The hyperfine ground state of a trapped electron with 84 nuclei

A spin 1/2, S₁, has H = Σ A S₁·I (model values, MHz) with 6 × ¹⁹F (I = 1/2, A = 15), 6 × ²³Na (I = 3/2, A = 10), 12 × ³⁵Cl (I = 3/2, A = 6), 12 × ²³Na (I = 3/2, A = 5), 24 × ¹⁹F (I = 1/2, A = 4) and 24 × ²³Na (I = 3/2, A = 1). Bound the lowest energy E₀.

Bounds are rounded outwards (lower ones down, upper ones up), term by term in the sums for δ. Errors come from the printed bounds.

E₀ is at least the sum of the minima of H's parts, and for spins a ≤ b a dot product lies between −a(b+1) and ab. Nucleus by nucleus, E₀ ≥ −6×15×(1/2)×(1/2 + 1) − 6×10×(1/2)×(3/2 + 1) − 12×6×(1/2)×(3/2 + 1) − 12×5×(1/2)×(3/2 + 1) − 24×4×(1/2)×(1/2 + 1) − 24×1×(1/2)×(3/2 + 1) = −409.5.

Call the groups' total spins S₂ to S₇. A star of bonds has no sign problem, so by Perron–Frobenius the ground state has each at its largest size, K = 6×1/2 = 3 for S₂, 6×3/2 = 9 for S₃, 12×3/2 = 18 for S₄, 12×3/2 = 18 for S₅, 24×1/2 = 12 for S₆ and 24×3/2 = 36 for S₇. Lieb–Mattis gives its total spin, S = |3 + 9 + 18 + 18 + 12 + 36 − 1/2| = 191/2. The collinear state gives E₀ ≤ −(1/2)×(15×3 + 10×9 + 6×18 + 5×18 + 4×12 + 1×36) = −208.5, and group by group E₀ ≥ −15×(1/2)×(3 + 1) − 10×(1/2)×(9 + 1) − 6×(1/2)×(18 + 1) − 5×(1/2)×(18 + 1) − 4×(1/2)×(12 + 1) − 1×(1/2)×(36 + 1) = −229.

Slice the couplings into nested layers, each with one coupling to a sum of spins S(…):
  5 S₁·S₂ ≥ −5×(1/2)×(3 + 1) = −10
  4 S₁·S(2,3) ≥ −4×(1/2)×(12 + 1) = −26
  S₁·S(2,3,4) ≥ −1×(1/2)×(30 + 1) = −15.5
  S₁·S(2,3,4,5) ≥ −1×(1/2)×(48 + 1) = −24.5
  3 S₁·S(2…6) ≥ −3×(1/2)×(60 + 1) = −91.5
  S₁·S(2…7) ≥ −1×(1/2)×(96 + 1) = −48.5
So E₀ ≥ −216.

For spin 1/2 and A > 0 the ground state has every group up and the central spin down, mixed with single flip-flops. Its energy is −ΣAK/2 − δ, where the secular equation reads δ = Σ A²K/(2ΣAK + 2δ − A). Here 2ΣAK = 834 and A²K = 15²×3 = 675, 10²×9 = 900, 6²×18 = 648, 5²×18 = 450, 4²×12 = 192, 1²×36 = 36. The right side falls with δ, so upper and lower bounds alternate, starting from half the largest A:
  δ ≤ 7.5 gives δ ≥ 675/834 + 900/839 + 648/843 + 450/844 + 192/845 + 36/848 ≥ 0.809 + 1.072 + 0.768 + 0.533 + 0.227 + 0.042 = 3.451
  δ ≥ 3.451 gives δ ≤ 675/825.902 + 900/830.902 + 648/834.902 + 450/835.902 + 192/836.902 + 36/839.902 ≤ 0.818 + 1.084 + 0.777 + 0.539 + 0.23 + 0.043 = 3.491
  δ ≤ 3.491 gives δ ≥ 675/825.982 + 900/830.982 + 648/834.982 + 450/835.982 + 192/836.982 + 36/839.982 ≥ 0.8172 + 1.083 + 0.776 + 0.5382 + 0.2293 + 0.0428 = 3.4865
  δ ≥ 3.4865 gives δ ≤ 675/825.973 + 900/830.973 + 648/834.973 + 450/835.973 + 192/836.973 + 36/839.973 ≤ 0.8173 + 1.0831 + 0.7761 + 0.5383 + 0.2294 + 0.0429 = 3.4871
So E₀ ≥ −(834/4 + 3.4871) = −211.9871, and E₀ ≤ −211.9865.

From above, couple spins of sizes a and b to c (a ⊗ b → c), step by step. In a coupled state Sᵢ acts as gᵢS(X) (projection theorem), with g = 1 at first. Joining X to Y adds the energy G times the product S(X)·S(Y), where G = Σ A gᵢgⱼ over the bonds between them:
  Align S(2…6) to 60: g = 1/20 for spin 3, 3/20 for spin 9, 1/5 for spin 12 and 3/10 for spin 18.
  S₁ with S(2…6), 1/2 ⊗ 60 → 119/2: product (3599.75 − 0.75 − 3660)/2 = −30.5, G = 15×(1/20) + 10×(3/20) + 6×(3/10) + 5×(3/10) + 4×(1/5) = 6.35, energy −193.675; g scales by (0.75 − 30.5)/3599.75 = −1/121 and 122/121.
  S(1…6) with S₇, 119/2 ⊗ 36 → 191/2: product (9215.75 − 3599.75 − 1332)/2 = 2142, G = 1×(−1/121) = −1/121, energy −2142/121.
So E₀ ≤ −193.675 − 2142/121 < −211.37, with S = 191/2.

Diagonalizing 7 states certifies −211.9870 ≤ E₀ ≤ −211.9869 MHz. Measured from the upper end, and relative to the 3.4869 that it gains below the collinear state, the errors are 5664% for nuclei, 488% for groups, 115% for layers, <0.01% for δ's lower bound on E₀ and 18% for the coupled state. At total Sᶻ = 191/2, ⟨Sᶻ⟩ ≈ −0.492 for S₁, 2.998 for S₂, 8.997 for S₃, 17.998 for S₄, 17.999 for S₅, 11.999 for S₆ and 36.000 for S₇, which add up to it apart from rounding.